Frustration among 13 commuting Pauli strings on six qubits

Each site has a spin ½ with Pauli matrices X, Y, Z, and a string is a product of these. Using the relations among its commuting terms, find the lowest eigenvalue E₀ of
  (a) H = −Z₁Z₂ − 2Z₅X₆ − X₁X₂Z₃ − Y₁Y₂Z₃ + Z₃Z₄Z₅ − Z₃Z₄X₆ + X₄Y₅Z₆ − 2X₁X₂Z₄Z₅ + Y₁Y₂Z₄X₆ + Z₁Y₃Y₄X₆ − 2Z₂Y₃Y₄X₆ − 2Z₂X₃Y₅Z₆ − 2Z₃Y₄X₅Z₆
  (b) H = 2X₁Z₂ − 3Z₅X₆ − 3Z₁X₂Z₃ + Y₁Y₂Z₃ − 2X₁X₃Z₄ − 2Z₂X₃Z₄ − 3Z₃X₄Z₅ − Z₃X₄X₆ − 3Z₄X₅Z₆ − 3Z₄Y₅Y₆ − 3Y₁X₂Y₃Z₄ + 3X₁Y₃Y₄Z₅ − 3Z₃Y₄X₅Y₆
  (c) H = −Z₁Z₂ − Z₅X₆ − Y₁Y₂Z₃ − X₁X₂Z₃ + Z₁X₃Z₄ − 2Z₂X₃Z₄ + Z₃X₄Z₅ − 2Z₃X₄X₆ − 2Z₄Y₅Y₆ − 2Z₄X₅Z₆ − 2X₁X₂X₄Z₅ − 2Z₂Y₃Y₄X₆ + Z₃Y₄X₅Y₆
  (d) H = X₁Z₂ + X₅Z₆ − Z₁Y₂Z₃ + Y₁X₂Z₃ − Z₂X₃Z₄ − Z₄Z₅X₆ − X₁Y₃X₄X₅ + X₁X₃Y₅Y₆ − Z₂X₃Z₅X₆ − Z₂X₃Y₅Y₆ − Z₃X₄Y₅X₆ − Z₃X₄Z₅Y₆ + Y₁Y₂X₃X₄X₅

(a) Give each string the sign that H favours: g₁ = Z₁Z₂, g₂ = Z₅X₆, g₃ = X₁X₂Z₃, g₄ = Y₁Y₂Z₃, g₅ = −Z₃Z₄Z₅, g₆ = Z₃Z₄X₆, g₇ = −X₄Y₅Z₆, g₈ = X₁X₂Z₄Z₅, g₉ = −Y₁Y₂Z₄X₆, g₁₀ = −Z₁Y₃Y₄X₆, g₁₁ = Z₂Y₃Y₄X₆, g₁₂ = Z₂X₃Y₅Z₆, g₁₃ = Z₃Y₄X₅Z₆. With the projectors uₖ = (1 − gₖ)/2,
  H = −18 + 2u₁ + 4u₂ + 2u₃ + 2u₄ + 2u₅ + 2u₆ + 2u₇ + 4u₈ + 2u₉ + 2u₁₀ + 4u₁₁ + 4u₁₂ + 4u₁₃.

Where a product is −1, at least one factor is −1. Among the frustrated products are
  g₁g₁₀g₁₁ = (−Z₂Y₃Y₄X₆)(Z₂Y₃Y₄X₆) = −1, so u₁ + u₁₀ + u₁₁ ≥ 1
  g₃g₅g₈ = (−X₁X₂Z₄Z₅)(X₁X₂Z₄Z₅) = −1, so u₃ + u₅ + u₈ ≥ 1
  g₄g₆g₉ = (Y₁Y₂Z₄X₆)(−Y₁Y₂Z₄X₆) = −1, so u₄ + u₆ + u₉ ≥ 1
  g₂g₁₁g₁₂g₁₃ = (Z₂Y₃Y₄Z₅)(Z₂X₃Y₅Z₆)(Z₃Y₄X₅Z₆) = (−Z₃Y₄X₅Z₆)(Z₃Y₄X₅Z₆) = −1, so u₂ + u₁₁ + u₁₂ + u₁₃ ≥ 1
With weights 2, 2, 2 and 2 they add up to 2u₁ + 2u₂ + 2u₃ + 2u₄ + 2u₅ + 2u₆ + 2u₈ + 2u₉ + 2u₁₀ + 4u₁₁ + 2u₁₂ + 2u₁₃ ≥ 8. No coefficient exceeds H's, so E₀ ≥ −18 + 8 = −10.

The strings g₁, g₂, g₃, g₅, g₇ and g₁₀ are independent, so some state has g₁ = g₂ = g₅ = g₇ = g₁₀ = 1, g₃ = −1. In it
  g₄ = −g₁g₃ = 1
  g₆ = −g₂g₅ = −1
  g₈ = −g₃g₅ = 1
  g₉ = −g₁g₂g₃g₅ = 1
  g₁₁ = −g₁g₁₀ = −1
  g₁₂ = g₁g₂g₅g₇g₁₀ = 1
  g₁₃ = g₅g₇ = 1
It pays for g₃, g₆ and g₁₁, and has energy −18 + 2 + 2 + 4 = −10. The bounds meet, so E₀ = −10.

(b) Let g₁ = −X₁Z₂, g₂ = Z₅X₆, g₃ = Z₁X₂Z₃, g₄ = −Y₁Y₂Z₃, g₅ = X₁X₃Z₄, g₆ = Z₂X₃Z₄, g₇ = Z₃X₄Z₅, g₈ = Z₃X₄X₆, g₉ = Z₄X₅Z₆, g₁₀ = Z₄Y₅Y₆, g₁₁ = Y₁X₂Y₃Z₄, g₁₂ = −X₁Y₃Y₄Z₅, g₁₃ = Z₃Y₄X₅Y₆. Then
  H = −32 + 4u₁ + 6u₂ + 6u₃ + 2u₄ + 4u₅ + 4u₆ + 6u₇ + 2u₈ + 6u₉ + 6u₁₀ + 6u₁₁ + 6u₁₂ + 6u₁₃.

Among the frustrated products are
  g₃g₅g₁₁ = (−Y₁X₂Y₃Z₄)(Y₁X₂Y₃Z₄) = −1, so u₃ + u₅ + u₁₁ ≥ 1
  g₅g₇g₁₂ = (X₁Y₃Y₄Z₅)(−X₁Y₃Y₄Z₅) = −1, so u₅ + u₇ + u₁₂ ≥ 1
  g₇g₁₀g₁₃ = (−Z₃Y₄X₅Y₆)(Z₃Y₄X₅Y₆) = −1, so u₇ + u₁₀ + u₁₃ ≥ 1
  g₈g₉g₁₃ = (−Z₃Y₄X₅Y₆)(Z₃Y₄X₅Y₆) = −1, so u₈ + u₉ + u₁₃ ≥ 1
With weights 2, 2, 4 and 2 they add up to 2u₃ + 4u₅ + 6u₇ + 2u₈ + 2u₉ + 4u₁₀ + 2u₁₁ + 2u₁₂ + 6u₁₃ ≥ 10, so E₀ ≥ −32 + 10 = −22.

The strings g₁, g₂, g₃, g₅, g₇ and g₉ are independent, so some state has g₁ = g₂ = g₃ = g₇ = g₉ = 1, g₅ = −1. In it
  g₄ = g₁g₃ = 1
  g₆ = −g₁g₅ = 1
  g₈ = g₂g₇ = 1
  g₁₀ = g₂g₉ = 1
  g₁₁ = −g₃g₅ = 1
  g₁₂ = −g₅g₇ = 1
  g₁₃ = −g₂g₇g₉ = −1
It pays for g₅ and g₁₃, and has energy −32 + 4 + 6 = −22. The bounds meet, so E₀ = −22.

(c) Let g₁ = Z₁Z₂, g₂ = Z₅X₆, g₃ = Y₁Y₂Z₃, g₄ = X₁X₂Z₃, g₅ = −Z₁X₃Z₄, g₆ = Z₂X₃Z₄, g₇ = −Z₃X₄Z₅, g₈ = Z₃X₄X₆, g₉ = Z₄Y₅Y₆, g₁₀ = Z₄X₅Z₆, g₁₁ = X₁X₂X₄Z₅, g₁₂ = Z₂Y₃Y₄X₆, g₁₃ = −Z₃Y₄X₅Y₆. Then
  H = −19 + 2u₁ + 2u₂ + 2u₃ + 2u₄ + 2u₅ + 4u₆ + 2u₇ + 4u₈ + 4u₉ + 4u₁₀ + 4u₁₁ + 4u₁₂ + 2u₁₃.

Among the frustrated products are
  g₁g₃g₄ = (−X₁X₂Z₃)(X₁X₂Z₃) = −1, so u₁ + u₃ + u₄ ≥ 1
  g₇g₉g₁₃ = (Z₃Y₄X₅Y₆)(−Z₃Y₄X₅Y₆) = −1, so u₇ + u₉ + u₁₃ ≥ 1
With weights 2 and 2 they add up to 2u₁ + 2u₃ + 2u₄ + 2u₇ + 2u₉ + 2u₁₃ ≥ 4, so E₀ ≥ −19 + 4 = −15.

The strings g₁, g₂, g₃, g₅, g₇ and g₉ are independent, so some state has g₁ = g₇ = −1, g₂ = g₃ = g₅ = g₉ = 1. In it
  g₄ = −g₁g₃ = 1
  g₆ = −g₁g₅ = 1
  g₈ = −g₂g₇ = 1
  g₁₀ = g₂g₉ = 1
  g₁₁ = g₁g₃g₇ = 1
  g₁₂ = g₁g₂g₅g₇ = 1
  g₁₃ = −g₇g₉ = 1
It pays for g₁ and g₇, and has energy −19 + 2 + 2 = −15. The bounds meet, so E₀ = −15.

(d) Let g₁ = −X₁Z₂, g₂ = −X₅Z₆, g₃ = Z₁Y₂Z₃, g₄ = −Y₁X₂Z₃, g₅ = Z₂X₃Z₄, g₆ = Z₄Z₅X₆, g₇ = X₁Y₃X₄X₅, g₈ = −X₁X₃Y₅Y₆, g₉ = Z₂X₃Z₅X₆, g₁₀ = Z₂X₃Y₅Y₆, g₁₁ = Z₃X₄Y₅X₆, g₁₂ = Z₃X₄Z₅Y₆, g₁₃ = −Y₁Y₂X₃X₄X₅. Then
  H = −13 + 2u₁ + 2u₂ + 2u₃ + 2u₄ + 2u₅ + 2u₆ + 2u₇ + 2u₈ + 2u₉ + 2u₁₀ + 2u₁₁ + 2u₁₂ + 2u₁₃.

Among the frustrated products are
  g₁g₃g₄ = (Y₁X₂Z₃)(−Y₁X₂Z₃) = −1, so u₁ + u₃ + u₄ ≥ 1
  g₂g₉g₁₀ = (−Z₂X₃Y₅Y₆)(Z₂X₃Y₅Y₆) = −1, so u₂ + u₉ + u₁₀ ≥ 1
  g₇g₈g₁₂ = (−Z₃X₄Z₅Y₆)(Z₃X₄Z₅Y₆) = −1, so u₇ + u₈ + u₁₂ ≥ 1
With weights 2, 2 and 2 they add up to 2u₁ + 2u₂ + 2u₃ + 2u₄ + 2u₇ + 2u₈ + 2u₉ + 2u₁₀ + 2u₁₂ ≥ 6, so E₀ ≥ −13 + 6 = −7.

The strings g₁, g₂, g₃, g₅, g₆ and g₇ are independent, so some state has g₁ = g₂ = g₅ = g₆ = g₇ = 1, g₃ = −1. In it
  g₄ = −g₁g₃ = 1
  g₈ = −g₁g₂g₅g₆ = −1
  g₉ = g₅g₆ = 1
  g₁₀ = −g₂g₅g₆ = −1
  g₁₁ = g₁g₅g₆g₇ = 1
  g₁₂ = g₁g₂g₅g₆g₇ = 1
  g₁₃ = −g₃g₇ = 1
It pays for g₃, g₈ and g₁₀, and has energy −13 + 2 + 2 + 2 = −7. The bounds meet, so E₀ = −7.